6 to 24 fermions held together by a power-law potential

N identical fermions move in the three-dimensional continuum at zero total momentum, with H = Σpᵢ²/2m + Σv(rᵢⱼ) over all pairs and v(r) = r^(3/2). Units are ħ = m = 1. They have four spin states. Bound the bottom E of the spectrum when these hold 2 + 2 + 1 + 1, 5 + 5 + 3 + 2, 6 + 5 + 5 + 2 or 11 + 7 + 4 + 2 particles.

Bounds are rounded outwards (lower ones down, upper ones up), with each boson energy in the summary rounded up. Gaps come from the printed numbers.

Pairs. At zero total momentum H is the sum over pairs of ap² + v with a = 2/N (Hall–Post), so an even pair is above that operator's lowest even level, and an odd pair above its lowest odd one. Even pairs outnumber odd ones by at most Σ(column − row) over the Young diagram whose columns are the spin populations.
Stars. H is also half the sum, over each choice of a central particle, of the others moving independently around it in ap² + v with a = 1/(N − 1) (Lévy-Leblond). They must fill its levels by Pauli's rule. Let Fₙ be the sum of the lowest n states; labels such as 1p count the levels within a partial wave. A spin state with n particles then contributes [(N − n)Fₙ + nFₙ₋₁]/2.
Upper bounds come from determinants of oscillator orbitals, the lowest being exp(−r²/2s), filled in the order x, y, z, xx, xy, xz, yy, …. With Q quanta, their internal kinetic energy is (Q + (3/2)(N − 1))/2s, and their potential energy is a sum of Talmi integrals Iₖ, the means of v in the densities r²ᵏ exp(−r²/2s). As v is concave in r², any tangent α + λr² lies above it, and that solvable problem bounds E from the same side (envelope theory).

N = 2 + 2 + 1 + 1. At a = 1/3 the even and odd levels are at least 1.691 and 2.654. The diagram gives 5, so at least 5 of the 15 pairs are odd, and E ≥ 10 × 1.691 + 5 × 2.654 ≥ 30.18. At a = 1/5 the lowest states are at or above 1.358 (1s) and 2.132 (1p ×3), so E ≥ 4 F₂ + 7 F₁ = 4 × 3.490 + 7 × 1.358 ≥ 23.46. The determinant has Q = 2 and ⟨H⟩ = 4.75/s + (39/4)I₀ + (9/2)I₁ + (3/4)I₂. At s = 0.356, I₀, I₁, … ≈ 0.99094, 1.4864, 1.9323, so ⟨H⟩ ≈ 13.343 + 17.800 and E ≤ 31.15. The tangent at r = 1.14 has α ≈ 0.3043 and λ ≈ 0.7024, so E ≤ 15α + 9.5√(12λ) ≤ 32.15.

N = 5 + 5 + 3 + 2. At a = 2/15 the even and odd levels are at least 1.141 and 1.792. The diagram gives −7, so at least 56 of the 105 pairs are odd, and E ≥ 49 × 1.141 + 56 × 1.792 ≥ 156.2. At a = 1/14 the lowest states are at or above 0.873 (1s), 1.371 (1p ×3) and 1.802 (2s), so E ≥ 10 F₅ + 5 F₄ + 6 F₃ + 8 F₂ + F₁ = 10 × 6.788 + 5 × 4.986 + 6 × 3.615 + 8 × 2.244 + 1 × 0.873 ≥ 133.3. The determinant has Q = 13 and ⟨H⟩ = 17/s + (2457/64)I₀ + (771/16)I₁ + (243/32)I₂ + (147/16)I₃ + (105/64)I₄. At s = 0.218, I₀, I₁, … ≈ 0.6860, 1.029, 1.338, 1.624, 1.895, so ⟨H⟩ ≈ 78.0 + 104.1 and E ≤ 182.1. The tangent at r = 1.01 has α ≈ 0.2538 and λ ≈ 0.7463, so E ≤ 105α + 34√(30λ) ≤ 187.6.

N = 6 + 5 + 5 + 2. At a = 1/9 the even and odd levels are at least 1.056 and 1.657. The diagram gives −15, so at least 84 of the 153 pairs are odd, and E ≥ 69 × 1.056 + 84 × 1.657 ≥ 212.0. At a = 1/17 the lowest states are at or above 0.804 (1s), 1.262 (1p ×3), 1.658 (2s) and 1.694 (1d ×5), so E ≥ 6 F₆ + 16 F₅ + 5 F₄ + 8 F₂ + F₁ = 6 × 7.942 + 16 × 6.248 + 5 × 4.590 + 8 × 2.066 + 1 × 0.804 ≥ 187.9. The determinant has Q = 18 and ⟨H⟩ = 21.75/s + (3251/64)I₀ + (277/4)I₁ + (383/32)I₂ + (121/8)I₃ + (375/64)I₄. At s = 0.198, I₀, I₁, … ≈ 0.63820, 0.95730, 1.2445, 1.5112, 1.7630, so ⟨H⟩ ≈ 109.85 + 146.79 and E ≤ 256.7. The tangent at r = 0.993 has α ≈ 0.2474 and λ ≈ 0.7526, so E ≤ 153α + 43.5√(36λ) ≤ 264.3.

N = 11 + 7 + 4 + 2. At a = 1/12 the even and odd levels are at least 0.933 and 1.465. The diagram gives −62, so at least 169 of the 276 pairs are odd, and E ≥ 107 × 0.933 + 169 × 1.465 ≥ 347.4. At a = 1/23 the lowest states are at or above 0.706 (1s), 1.108 (1p ×3), 1.457 (2s), 1.488 (1d ×5) and 1.817 (2p ×3), so E ≥ 6.5 F₁₁ + 5.5 F₁₀ + 8.5 F₇ + 3.5 F₆ + 10 F₄ + 2 F₃ + 11 F₂ + F₁ = 6.5 × 14.744 + 5.5 × 12.927 + 8.5 × 8.463 + 3.5 × 6.975 + 10 × 4.030 + 2 × 2.922 + 11 × 1.814 + 1 × 0.706 ≥ 330.0. The determinant has Q = 31 and ⟨H⟩ = 32.75/s + (8973/128)I₀ + (17137/128)I₁ − (627/64)I₂ + (5173/64)I₃ − (1319/128)I₄ + (1445/128)I₅. At s = 0.17, I₀, I₁, … ≈ 0.56924, 0.85386, 1.1100, 1.3479, 1.5725, 1.7870, so ⟨H⟩ ≈ 192.65 + 256.26 and E ≤ 449.0. The tangent at r = 0.97 has α ≈ 0.2388 and λ ≈ 0.7615, so E ≤ 276α + 65.5√(48λ) ≤ 462.0.

Summary. The first bound puts every pair in the even level. The gap is between the best lower bound and the upper one, relative to the trial state's kinetic energy.
N | no Pauli rule | parity | stars | upper bound | gap
2 + 2 + 1 + 1 | 25.36 | 30.18 | 23.46 | 31.15 | 7.3% (parity)
5 + 5 + 3 + 2 | 119.8 | 156.2 | 133.3 | 182.1 | 33% (parity)
6 + 5 + 5 + 2 | 161.5 | 212.0 | 187.9 | 256.7 | 41% (parity)
11 + 7 + 4 + 2 | 257.5 | 347.4 | 330.0 | 449.0 | 53% (parity)
Subtracting the energy of a Gaussian state of as many bosons proves that antisymmetry costs at least 30.18 − 25.39 = 4.79 for N = 6, 156.2 − 120.0 = 36.2 for N = 15, 212.0 − 161.8 = 50.2 for N = 18 and 347.4 − 257.9 = 89.5 for N = 24.